Quantum Max Cut on a graph with 7 vertices and 10 edges

On 7 qubits, hᵢⱼ = (1 − SWAPᵢⱼ)/2 projects on a singlet. Bound the top eigenvalue λ of Σ hᵢⱼ over the 10 edges 1–2, 1–4, 2–3, 3–4, 4–5, 4–6, 4–7, 5–6, 5–7, 6–7.

Bounds are rounded outwards (lower ones down, upper ones up). Percentages come from the printed bounds, and the share of λ that the matching achieves is rounded down.

Any state's score bounds λ from below. A maximum cut, {1,3,6,7} | {2,4,5}, misses 4–5, 6–7, and scores 8/2 as a product state. Singlets on the matching 2–3, 4–7, 5–6 leave 1/4 on the other edges, and score 3 + 7/4 = 4.75.

From above, a star of d edges has Σh ≤ (d+1)/2, so the positive parts of 2⟨h⟩ − 1 form a fractional matching. Its dual, yᵢ + yⱼ ≥ 1 with y = 1 on {2,4} and 1/2 on {5,6,7} (0 elsewhere), gives λ ≤ (10 + 3.5)/2 = 6.75.

Squares of Hermitian operators are nonnegative, and expand by h² = h and {hᵢⱼ, hᵢₖ} = (hᵢⱼ + hᵢₖ − hⱼₖ)/2.
  (3 − 2(h₁₂ + h₂₃))² = 9 − 6(h₁₂ + h₂₃) − 2h₁₃, weight 14
  (8 − 3(h₁₄ + h₃₄ + h₄₅ + h₄₆ + h₄₇))² = 64 − 21(h₁₄ + h₃₄ + h₄₅ + h₄₆ + h₄₇) − 4.5(h₁₃ + h₁₅ + h₁₆ + h₁₇ + h₃₅ + h₃₆ + h₃₇ + h₅₆ + h₅₇ + h₆₇), weight 4
  (3 − 2(h₅₆ + h₅₇ + h₆₇))² = 9 − 6(h₅₆ + h₅₇ + h₆₇), weight 11
The weighted sum is ≥ 0, with constant 14×9 + 4×64 + 11×9 = 481. Dropping non-edges, each coefficient of −h should reach 84:
  1–2, 2–3: 14×6 = 84
  1–4, 3–4: 4×21 = 84
  4–5, 4–6, 4–7: 4×21 = 84
  5–6, 5–7, 6–7: 4×4.5 + 11×6 = 84
So λ ≤ 481/84 < 5.7262.

Diagonalization certifies 5.45160 ≤ λ ≤ 5.45161. Measured from the lower end, the stars are 24% off and these squares 5.0%. At level k of a hierarchy, a semidefinite program finds the best sum of squares of degree-k polynomials in Paulis or swaps:
  Pauli level 1 (8 moments): λ ≤ 7.0001, 28% off
  swap level 1 (28 moments): λ ≤ 5.4695, 0.33% off
  Pauli level 2 (28 moments): λ ≤ 5.45161, <0.001% off
  swap level 2 (44 moments, 0.2 s): λ ≤ 5.45161, <0.001% off

Uncertified ⟨h⟩ at swap level 1 (in brackets, one of several top eigenstates, symmetrized), for one edge of each symmetry class: 0.75 (0.74) on 1–2, 0.65 (0.65) on 1–4, 0.39 (0.39) on 4–5, 0.50 (0.50) on 5–6.

Total spin 7/2 scores 0. For each lower total spin S, the top eigenvalue, and its bound from swap level 1 with ⟨hS²⟩ = S(S+1)⟨h⟩ imposed:
  S = 5/2, irrep [6,1], dimension 7 − 1 = 6: x/2 ≈ 3.066, where x³ − 10x² + 26x − 14 = 0; bound 3.067
  S = 3/2, irrep [5,2], dimension 21 − 7 = 14: x/2 ≈ 4.417, where x⁴ − 20x³ + 136x² − 364x + 300 = 0; bound 4.507
  S = 1/2, irrep [4,3], dimension 35 − 21 = 14: x/2 ≈ 5.452, where x³ − 26x² + 220x − 604 = 0; bound 5.455
Only S = 1/2 has a bound reaching λ.

By the printed squares alone, the matching achieves 4.75/5.7262 ≥ 82.9% of λ.